What an optimal P, Q and G certificate looks like: F₂⁺ at 1.90 Å (doublet), in cc-pVDZ

F₂⁺, with its nuclei 1.90 Å apart along z. We keep 13 electrons in 26 localized ROHF/cc-pVDZ orbitals of the doublet, and freeze 4 core electrons. Filled in Hartree–Fock: 1 = s(F1), 2 = px(F1), 3 = πy(F1–F2), 4 = σ(F1–F2), 5 = s(F2), 6 = px(F2). Half filled: 7 = πy*(F1–F2). Empty: 8 = σ*(F1–F2). Outer (empty, and beyond the valence shells): 9–17 = s, px, py, pz, dxy, dyz, dz², dxz, dx²−y² on F1; 18–26 = s, px, py, pz, dxy, dyz, dz², dxz, dx²−y² on F2.

H is the Hamiltonian in these orbitals, defined by its integrals rounded to doubles, and E₀ is its lowest doublet energy, in this finite basis and not the continuum. Energies are in millihartree, measured from the Hartree–Fock energy, rounded to −197.91172 hartree. Hartree–Fock means the solution that our iterations reach, which need not be the lowest. Bounds are proved, rounding errors included, and other numbers are only computed. The bounds are rounded outwards, and the windows between them come from the printed numbers. A solve can stop short of its optimum, usually by under 0.1 millihartree, so two solves of the same program can differ slightly.

A lower bound L comes from a semidefinite program that writes H − L as a sum of squares, plus terms that vanish at this electron number and spin. The P, Q and G conditions supply the squares O†O in which O is a sum of terms a_p a_q (P), of terms a†_p a†_q (Q), or of terms a†_p a_q and a constant (G). We take the state with S_z = S.

An upper bound comes from a trial state, for which we try two or more choices of orbitals and starting point, suggested by a rough solve of a larger program that also has squares of cubic operators, and keep the most promising. Apart from the bound, we compute the state's second-order perturbation correction, from a random sample of its terms if there are too many to sum.

A selected-CI trial state of about 2 million determinants in atom-centred orbitals gives E₀ ≤ −569.0, and second-order perturbation theory would lower its energy by 0.44. P, Q and G give E₀ ≥ −746.9, so the window between the bounds is 177.9 wide.

Each condition splits into blocks by the spin of O. Orbitals are numbered as above, with their spins. Every term of G has its Hartree–Fock mean subtracted. A block's weight is the sum of its squared coefficients, its rank counts its orthogonal squares that weigh over 1 millihartree, and its slack is the mean of its squares in the trial state. The slacks add up to the window, apart from rounding.
block | rank | weight | slack
same-spin P | 305 | 75000 | 12.05
opposite-spin P | 324 | 74000 | 29.09
same-spin Q | 21 | 200 | 1.50
opposite-spin Q | 33 | 2600 | 15.06
spin-conserving G | 215 | 78000 | 98.36
spin-flip G | 176 | 25000 | 21.77

Let Z be a block's Gram matrix, so that its squares sum to Σ Z_AB A†B over its terms A and B. A term's weight is Z_AA. Completing the square on A splits off Z_AA O†O, with O = Σ_B (Z_AB/Z_AA) B. The bound is tight only if O nearly annihilates the ground state. If Hartree–Fock dominates that state, O is built mostly of terms that annihilate Hartree–Fock, and uses the other terms X to cancel what correlation leaves. If X is nearly orthogonal to the rest of those, its best coefficient is about −Σ_B c_B ⟨X†B⟩/⟨X†X⟩, where the c_B are the coefficients of the terms that annihilate Hartree–Fock. Below, means are in the trial state, in thousandths.

Same-spin P. Here are some of its heaviest terms.
term | orbitals | weight
a17↑ a2↑ | outer dx²−y²(F1) and px(F1) | 830
a25↑ a6↑ | outer dxz(F2) and px(F2) | 810
a26↓ a22↓ | outer dx²−y²(F2) and outer dxy(F2) | 770
a17↓ a2↓ | outer dx²−y²(F1) and px(F1) | 690
a16↓ a2↓ | outer dxz(F1) and px(F1) | 620
a17↑ a13↑ | outer dx²−y²(F1) and outer dxy(F1) | 610
a24↑ a6↑ | outer dz²(F2) and px(F2) | 580
a10↑ a2↑ | outer px(F1) and px(F1) | 480

Complete the square on a17↑ a2↑. Its largest terms are these.
term B | orbitals | coefficient | ⟨B†B⟩
a17↑ a2↑ | outer dx²−y²(F1) and px(F1) | 1.00 | 0.42
a13↑ a7↑ | outer dxy(F1) and πy*(F1–F2) | −0.52 | 0.90
a13↑ a3↑ | outer dxy(F1) and πy(F1–F2) | −0.52 | 0.94
a15↑ a2↑ | outer dz²(F1) and px(F1) | −0.23 | 0.80
a9↑ a2↑ | outer s(F1) and px(F1) | −0.17 | 1.9
a10↑ a1↑ | outer px(F1) and s(F1) | −0.12 | 2.8
a16↑ a4↑ | outer dxz(F1) and σ(F1–F2) | −0.09 | 1.1
a16↑ a8↑ | outer dxz(F1) and σ*(F1–F2) | −0.09 | 1.1
With only the terms that annihilate Hartree–Fock, ⟨O†O⟩ would be 0.31. With all its terms it is 0.31.

Complete the square on a26↓ a22↓. The largest term of O that doesn't annihilate Hartree–Fock is X = a6↓ a3↓, for px(F2) and πy(F1–F2), with ⟨X†X⟩ = 485. The largest that do are these.
term B | orbitals | coefficient | ⟨B†B⟩ | ⟨X†B⟩
a26↓ a22↓ | outer dx²−y²(F2) and outer dxy(F2) | 1.00 | 0.14 | −6
a25↓ a23↓ | outer dxz(F2) and outer dyz(F2) | 0.43 | 0.039 | −3
a20↓ a19↓ | outer py(F2) and outer px(F2) | −0.11 | 0.34 | 9
These suggest −(−1.00·6 − 0.43·3 − 0.11·9)/485 = 0.017 for the coefficient of X, and the certificate has 0.022.
With only the terms that annihilate Hartree–Fock, ⟨O†O⟩ would be 0.16. With all its terms it is 0.04.

Opposite-spin P. Here are some of its heaviest terms.
term | orbitals | weight
a22↑ a22↓ | outer dxy(F2) | 630
a24↑ a24↓ | outer dz²(F2) | 520
a14↑ a14↓ | outer dyz(F1) | 510
a25↑ a6↓ | outer dxz(F2) and px(F2) | 490
a13↑ a2↓ | outer dxy(F1) and px(F1) | 480
a18↑ a18↓ | outer s(F2) | 390
a22↑ a26↓ | outer dxy(F2) and outer dx²−y²(F2) | 330
a12↑ a12↓ | outer pz(F1) | 320

Complete the square on a22↑ a22↓. The largest term of O that doesn't annihilate Hartree–Fock is X = a5↑ a5↓, for s(F2), with ⟨X†X⟩ = 987. The largest that do are these.
term B | orbitals | coefficient | ⟨B†B⟩ | ⟨X†B⟩
a22↑ a22↓ | outer dxy(F2) | 1.00 | 0.36 | −10
a26↑ a26↓ | outer dx²−y²(F2) | 1.00 | 0.36 | −10
a23↑ a23↓ | outer dyz(F2) | 0.29 | 0.46 | −9
a25↑ a25↓ | outer dxz(F2) | 0.29 | 0.23 | −10
a20↑ a20↓ | outer py(F2) | 0.10 | 2.0 | −8
a24↑ a24↓ | outer dz²(F2) | 0.10 | 0.33 | −10
a19↑ a19↓ | outer px(F2) | 0.10 | 0.15 | −8
These suggest −(−1.00·10 − 1.00·10 − 0.29·9 − 0.29·10 − 0.10·8 − 0.10·10 − 0.10·8)/987 = 0.028 for the coefficient of X, and the certificate has 0.092.
With only the terms that annihilate Hartree–Fock, ⟨O†O⟩ would be 2.3. With all its terms it is 4.3.

Complete the square on a25↑ a6↓. The largest term of O that doesn't annihilate Hartree–Fock is X = a5↑ a4↓, for s(F2) and σ(F1–F2), with ⟨X†X⟩ = 952. The largest that do are these.
term B | orbitals | coefficient | ⟨B†B⟩ | ⟨X†B⟩
a25↑ a6↓ | outer dxz(F2) and px(F2) | 1.00 | 0.76 | 4
a6↑ a25↓ | px(F2) and outer dxz(F2) | −0.58 | 0.50 | 9
a8↑ a24↓ | σ*(F1–F2) and outer dz²(F2) | 0.46 | 0.91 | 0
a4↑ a24↓ | σ(F1–F2) and outer dz²(F2) | −0.46 | 0.90 | 0
a4↑ a26↓ | σ(F1–F2) and outer dx²−y²(F2) | 0.30 | 1.3 | 0
a8↑ a26↓ | σ*(F1–F2) and outer dx²−y²(F2) | −0.29 | 1.3 | 0
These suggest −(1.00·4 − 0.58·9)/952 = 0.001 for the coefficient of X, and the certificate has −0.027.
With only the terms that annihilate Hartree–Fock, ⟨O†O⟩ would be 0.74. With all its terms it is 1.0.

Same-spin Q. Here are some of its heaviest terms.
term | orbitals | weight
a†8↑ a†4↑ | σ*(F1–F2) and σ(F1–F2) | 37
a†8↓ a†4↓ | σ*(F1–F2) and σ(F1–F2) | 23

Complete the square on a†8↑ a†4↑. The largest term of O that doesn't annihilate Hartree–Fock is X = a†21↑ a†8↑, for outer pz(F2) and σ*(F1–F2), with ⟨X†X⟩ = 12. The largest that do are these.
term B | orbitals | coefficient | ⟨B†B⟩ | ⟨X†B⟩
a†8↑ a†4↑ | σ*(F1–F2) and σ(F1–F2) | 1.00 | 0.48 | 1
a†4↑ a†1↑ | σ(F1–F2) and s(F1) | −0.15 | 0.34 | 0
a†5↑ a†4↑ | s(F2) and σ(F1–F2) | −0.15 | 0.34 | 0
a†24↑ a†5↑ | outer dz²(F2) and s(F2) | −0.10 | 6.2 | 0
a†15↑ a†1↑ | outer dz²(F1) and s(F1) | 0.10 | 6.2 | 0
a†18↑ a†5↑ | outer s(F2) and s(F2) | 0.08 | 3.7 | 0
a†9↑ a†1↑ | outer s(F1) and s(F1) | −0.08 | 3.7 | 0
a†8↑ a†1↑ | σ*(F1–F2) and s(F1) | −0.08 | 0.26 | 0
These suggest −(1.00·1)/12 = −0.083 for the coefficient of X, and the certificate has −0.038.
With only the terms that annihilate Hartree–Fock, ⟨O†O⟩ would be 0.97. With all its terms it is 0.93.

Opposite-spin Q. Here are some of its heaviest terms.
term | orbitals | weight
a†5↑ a†5↓ | s(F2) | 140
a†6↑ a†6↓ | px(F2) | 140
a†4↑ a†4↓ | σ(F1–F2) | 110
a†3↑ a†3↓ | πy(F1–F2) | 79
a†5↑ a†6↓ | s(F2) and px(F2) | 72
a†8↑ a†4↓ | σ*(F1–F2) and σ(F1–F2) | 69
a†3↑ a†7↓ | πy(F1–F2) and πy*(F1–F2) | 69
a†7↑ a†3↓ | πy*(F1–F2) and πy(F1–F2) | 68

Complete the square on a†5↑ a†5↓. The largest term of O that doesn't annihilate Hartree–Fock is X = a†8↑ a†8↓, for σ*(F1–F2), with ⟨X†X⟩ = 10. The largest that do are these.
term B | orbitals | coefficient | ⟨B†B⟩ | ⟨X†B⟩
a†5↑ a†5↓ | s(F2) | 1.00 | 1.5 | 0
a†6↑ a†6↓ | px(F2) | 0.52 | 16.7 | 0
a†7↑ a†7↓ | πy*(F1–F2) | 0.28 | 15.4 | 0
a†4↑ a†8↓ | σ(F1–F2) and σ*(F1–F2) | −0.27 | 11.5 | 0
a†3↑ a†7↓ | πy(F1–F2) and πy*(F1–F2) | −0.26 | 2.6 | 0
a†4↑ a†4↓ | σ(F1–F2) | 0.26 | 3.3 | 1
a†7↑ a†3↓ | πy*(F1–F2) and πy(F1–F2) | −0.26 | 1.9 | 0
a†8↑ a†4↓ | σ*(F1–F2) and σ(F1–F2) | −0.26 | 6.8 | 0
These suggest −(0.26·1)/10 = −0.026 for the coefficient of X, and the certificate has 0.272.
With only the terms that annihilate Hartree–Fock, ⟨O†O⟩ would be 11.2. With all its terms it is 9.7.

Spin-conserving G. Here are some of its heaviest terms.
term | orbitals | weight
a†2↑ a17↑ | outer dx²−y²(F1) → px(F1) | 750
a†6↑ a25↑ | outer dxz(F2) → px(F2) | 730
a†2↓ a17↓ | outer dx²−y²(F1) → px(F1) | 630
a†1↓ a9↓ | outer s(F1) → s(F1) | 590
a†2↓ a16↓ | outer dxz(F1) → px(F1) | 580
a†5↑ a18↑ | outer s(F2) → s(F2) | 550
a†2↑ a10↑ | outer px(F1) → px(F1) | 520
a†6↑ a24↑ | outer dz²(F2) → px(F2) | 470

Complete the square on a†2↑ a17↑. The largest term of O that doesn't annihilate Hartree–Fock is X = a†17↓ a2↓, for px(F1) → outer dx²−y²(F1), with ⟨X†X⟩ = 494. The largest that do are these.
term B | orbitals | coefficient | ⟨B†B⟩ | ⟨X†B⟩
a†2↑ a17↑ | outer dx²−y²(F1) → px(F1) | 1.00 | 1.0 | 0
a†7↑ a13↑ | outer dxy(F1) → πy*(F1–F2) | 0.67 | 0.58 | −3
a†3↑ a13↑ | outer dxy(F1) → πy(F1–F2) | 0.66 | 0.54 | −3
a†2↓ a17↓ | outer dx²−y²(F1) → px(F1) | 0.57 | 1.0 | 0
a†8↑ a16↑ | outer dxz(F1) → σ*(F1–F2) | 0.47 | 0.57 | −4
a†4↑ a16↑ | outer dxz(F1) → σ(F1–F2) | 0.46 | 0.53 | −4
a†3↓ a13↓ | outer dxy(F1) → πy(F1–F2) | 0.43 | 0.54 | −6
a†7↓ a13↓ | outer dxy(F1) → πy*(F1–F2) | 0.42 | 0.58 | −6
These suggest −(−0.67·3 − 0.66·3 − 0.47·4 − 0.46·4 − 0.43·6 − 0.42·6)/494 = 0.026 for the coefficient of X, and the certificate has 0.057.
With only the terms that annihilate Hartree–Fock, ⟨O†O⟩ would be 7.8. With all its terms it is 1.9.

Complete the square on a†1↓ a9↓. The largest term of O that doesn't annihilate Hartree–Fock is X = a†7↓ a3↓, for πy(F1–F2) → πy*(F1–F2), with ⟨X†X⟩ = 25. The largest that do are these.
term B | orbitals | coefficient | ⟨B†B⟩ | ⟨X†B⟩
a†1↓ a9↓ | outer s(F1) → s(F1) | 1.00 | 2.7 | 0
a†1↑ a9↑ | outer s(F1) → s(F1) | 0.74 | 2.8 | 1
a†2↓ a10↓ | outer px(F1) → px(F1) | 0.54 | 2.8 | 1
a†2↑ a10↑ | outer px(F1) → px(F1) | 0.42 | 3.0 | 1
a†7↓ a11↓ | outer py(F1) → πy*(F1–F2) | 0.38 | 3.7 | 0
These suggest −(0.74·1 + 0.54·1 + 0.42·1)/25 = −0.068 for the coefficient of X, and the certificate has −0.129.
With only the terms that annihilate Hartree–Fock, ⟨O†O⟩ would be 46.3. With all its terms it is 2.6.

Spin-flip G. Here are some of its heaviest terms.
term | orbitals | weight
a†5↑ a24↓ | outer dz²(F2) → s(F2) | 340
a†5↑ a25↓ | outer dxz(F2) → s(F2) | 330
a†6↑ a25↓ | outer dxz(F2) → px(F2) | 300
a†2↑ a13↓ | outer dxy(F1) → px(F1) | 290
a†6↓ a25↑ | outer dxz(F2) → px(F2) | 260
a†6↓ a26↑ | outer dx²−y²(F2) → px(F2) | 250
a†1↓ a15↑ | outer dz²(F1) → s(F1) | 220
a†1↑ a1↓ | s(F1) | 220

Complete the square on a†5↑ a24↓. The largest term of O that doesn't annihilate Hartree–Fock is X = a†24↑ a5↓, for s(F2) → outer dz²(F2), with ⟨X†X⟩ = 991. The largest that do are these.
term B | orbitals | coefficient | ⟨B†B⟩ | ⟨X†B⟩
a†5↑ a24↓ | outer dz²(F2) → s(F2) | 1.00 | 0.21 | 10
a†4↑ a21↓ | outer pz(F2) → σ(F1–F2) | 0.11 | 0.78 | 4
a†8↑ a21↓ | outer pz(F2) → σ*(F1–F2) | −0.10 | 0.90 | −5
a†6↑ a19↓ | outer px(F2) → px(F2) | 0.08 | 2.6 | 1
a†23↑ a23↓ | outer dyz(F2) | −0.08 | 0.73 | 0
a†25↑ a25↓ | outer dxz(F2) | −0.08 | 0.83 | 0
a†26↑ a26↓ | outer dx²−y²(F2) | 0.07 | 1.1 | 0
a†22↑ a22↓ | outer dxy(F2) | 0.07 | 1.1 | 0
These suggest −(1.00·10 + 0.11·4 + 0.10·5 + 0.08·1)/991 = −0.011 for the coefficient of X, and the certificate has −0.030.
With only the terms that annihilate Hartree–Fock, ⟨O†O⟩ would be 0.50. With all its terms it is 0.79.

Complete the square on a†5↑ a25↓. The largest term of O that doesn't annihilate Hartree–Fock is X = a†8↑ a6↓, for px(F2) → σ*(F1–F2), with ⟨X†X⟩ = 8. The largest that do are these.
term B | orbitals | coefficient | ⟨B†B⟩
a†5↑ a25↓ | outer dxz(F2) → s(F2) | 1.00 | 0.32
a†6↑ a21↓ | outer pz(F2) → px(F2) | −0.13 | 1.9
a†8↑ a19↓ | outer px(F2) → σ*(F1–F2) | −0.13 | 0.33
a†4↑ a19↓ | outer px(F2) → σ(F1–F2) | 0.12 | 0.29
a†18↑ a25↓ | outer dxz(F2) → outer s(F2) | −0.07 | 1.0
None of these overlaps much with X, whose coefficient is −0.036.
With only the terms that annihilate Hartree–Fock, ⟨O†O⟩ would be 0.76. With all its terms it is 1.0.